Freezing one spin at a time: a lower bound for a C₁₄H₁₂ dication with two hexagons in the Hubbard model

The neutral parent is C₁₄H₁₂, with the SMILES [CH2]C([CH2])=Cc1cccc2ccccc12. Its 14 carbons, numbered in that order, have one π orbital each, and the 15 bonds are 1–2–3, 4–5–…–14, 2–4, 5–14 and 9–14. The Hamiltonian is H = −t Σ hᵢⱼ + U Σ nᵢ↑nᵢ↓, where hᵢⱼ = Σσ (c†ᵢσ cⱼσ + h.c.) hops along a bond. Here t = 1 and U = 1, so energies are in units of t.

We bound E₀, the lowest energy of this finite lattice model with 12 π electrons, from below using only 14×14 matrices.

Bounds are rounded outwards (lower ones down, upper ones up), unless marked “about”. Gaps and percentages come from the printed numbers.

The Hückel levels are ±2.3756, ±1.8763, ±1.5875, ±1.3265, ±1, ±0.7457 and 0 (twice), so 12 free electrons close a shell below a gap of 0.7457. Minimizing the one-body part and the interaction separately gives about −17.82. From above, the best determinant found gives −15.1214 and a matrix-product state of bond dimension 200 gives E₀ ≤ −15.3256, a correlation energy of 0.2042.

Every multiplet has a state with six electrons of each spin. Write H = H↑ + H↓, where H↑ has the up spins' one-body terms and half of the interaction. The down electrons don't move in H↑ (a Falicov–Kimball model), so its minimum is found by freezing them on six atoms, raising those by 0.5, and filling the lowest six levels. H↓ has the same minimum. There are 3,003 patterns, in 2,211 symmetry classes, and all were bounded in interval arithmetic in 0.2 s. These are the lowest eight and the highest two. A bond is cut if just one of its ends holds a frozen electron.

frozen on | equivalent patterns | bonds cut | moving electrons there | energy ≥
{1, 3, 4, 6, 8, 10} | 1 | 10 | 1.65 | −7.9921
{1, 3, 4, 6, 8, 12} | 1 | 10 | 1.66 | −7.9880
{1, 3, 4, 6, 8, 14} | 1 | 11 | 1.67 | −7.9869
{1, 3, 4, 6, 8, 13} | 1 | 10 | 1.68 | −7.9779
{1, 3, 4, 6, 8, 11} | 1 | 10 | 1.69 | −7.9763
{1, 3, 4, 8, 10, 12} | 1 | 10 | 1.68 | −7.9694
{1, 3, 4, 6, 10, 12} | 1 | 10 | 1.68 | −7.9691
{1, 3, 4, 8, 10, 14} | 1 | 11 | 1.69 | −7.9666
{5, 9, 10, 11, 13, 14} | 1 | 5 | 2.71 | −7.4936
{9, 10, 11, 12, 13, 14} | 1 | 2 | 2.79 | −7.4765

With {1, 3, 4, 6, 8, 10} frozen, the filled levels are −2.267, −1.677, −1.430, −1.148, −0.914 and −0.557, and the next is 0.451. Before rounding, the filled levels add up to the table's first energy, so E₀ ≥ 2×(−7.9921) = −15.9842. That closes 74% of the distance from −17.82 to the upper bound and leaves 323% of the correlation energy.

Nothing yet makes the frozen and the moving electrons share one density, as the two spins do at Sᶻ = 0 in any multiplet. Adding Σ wᵢ(nᵢ↑ − nᵢ↓) to H↑ and subtracting it from H↓ leaves H unchanged, and keeps the halves mirror images. A moving electron now pays wᵢ and a frozen one −wᵢ. The table gives mean densities per spin and atom for the pattern above, each rounded on its own, and tuned values of w, with w₁ = 0.

equivalent atoms | frozen | moving | trial state | w
1, 3 | 1 | 0.17 | 0.24 | 0
2 | 0 | 0.57 | 0.46 | 0.13
4 | 1 | 0.26 | 0.35 | 0.06
5 | 0 | 0.58 | 0.48 | 0.14
6 | 1 | 0.34 | 0.42 | 0.1
7 | 0 | 0.59 | 0.48 | 0.13
8 | 1 | 0.34 | 0.42 | 0.09
9 | 0 | 0.55 | 0.49 | 0.14
10 | 1 | 0.38 | 0.48 | 0.13
11 | 0 | 0.56 | 0.49 | 0.13
12 | 0 | 0.48 | 0.48 | 0.12
13 | 0 | 0.54 | 0.49 | 0.13
14 | 0 | 0.48 | 0.48 | 0.13

lowest patterns now | bonds cut | filled levels' sum ≥ | Σw over the pattern | energy ≥
{1, 5, 7, 9, 11, 13} | 13 | −7.0343 | 0.67 | −7.7043
{1, 4, 6, 10, 12, 14} | 12 | −7.1638 | 0.54 | −7.7038
{1, 4, 5, 7, 9, 13} | 11 | −7.1031 | 0.6 | −7.7031
{1, 4, 7, 9, 11, 13} | 12 | −7.1125 | 0.59 | −7.7025
{1, 4, 5, 9, 11, 13} | 11 | −7.1020 | 0.6 | −7.7020
{1, 6, 8, 10, 12, 14} | 12 | −7.1320 | 0.57 | −7.7020

So E₀ ≥ 2×(−7.7043) = −15.4086, and the gap shrinks by 87%, to 41% of the correlation energy. For other U and electron numbers N the same steps give:

U | N | a lowest pattern at w = 0 | bonds cut | E₀ ≥ | with tuned w | E₀ ≤ (determinant)
−4 | 12 | {2, 5, 7, 9, 11, 13} | 15 | −33.806 | −33.258 | −30.935
0.5 | 12 | {1, 3, 4, 6, 8, 10} | 10 | −16.855 | −16.547 | −16.467
2 | 12 | {1, 3, 4, 6, 8, 10} | 10 | −14.511 | −13.542 | −12.451
4 | 12 | {1, 3, 4, 6, 8, 10} | 10 | −12.402 | −11.331 | −8.504
8 | 12 | {1, 3, 4, 6, 8, 10} | 10 | −10.111 | −9.178 | −5.697
16 | 12 | {1, 3, 7, 11, 12, 13} | 6 | −8.361 | −7.862 | −4.536
1 | 10 | {1, 3, 4, 10, 13} | 8 | −15.324 | −14.728 | −14.408
1 | 14 | {1, 3, 5, 7, 9, 11, 13} | 14 | −15.022 | −15.022 | −14.577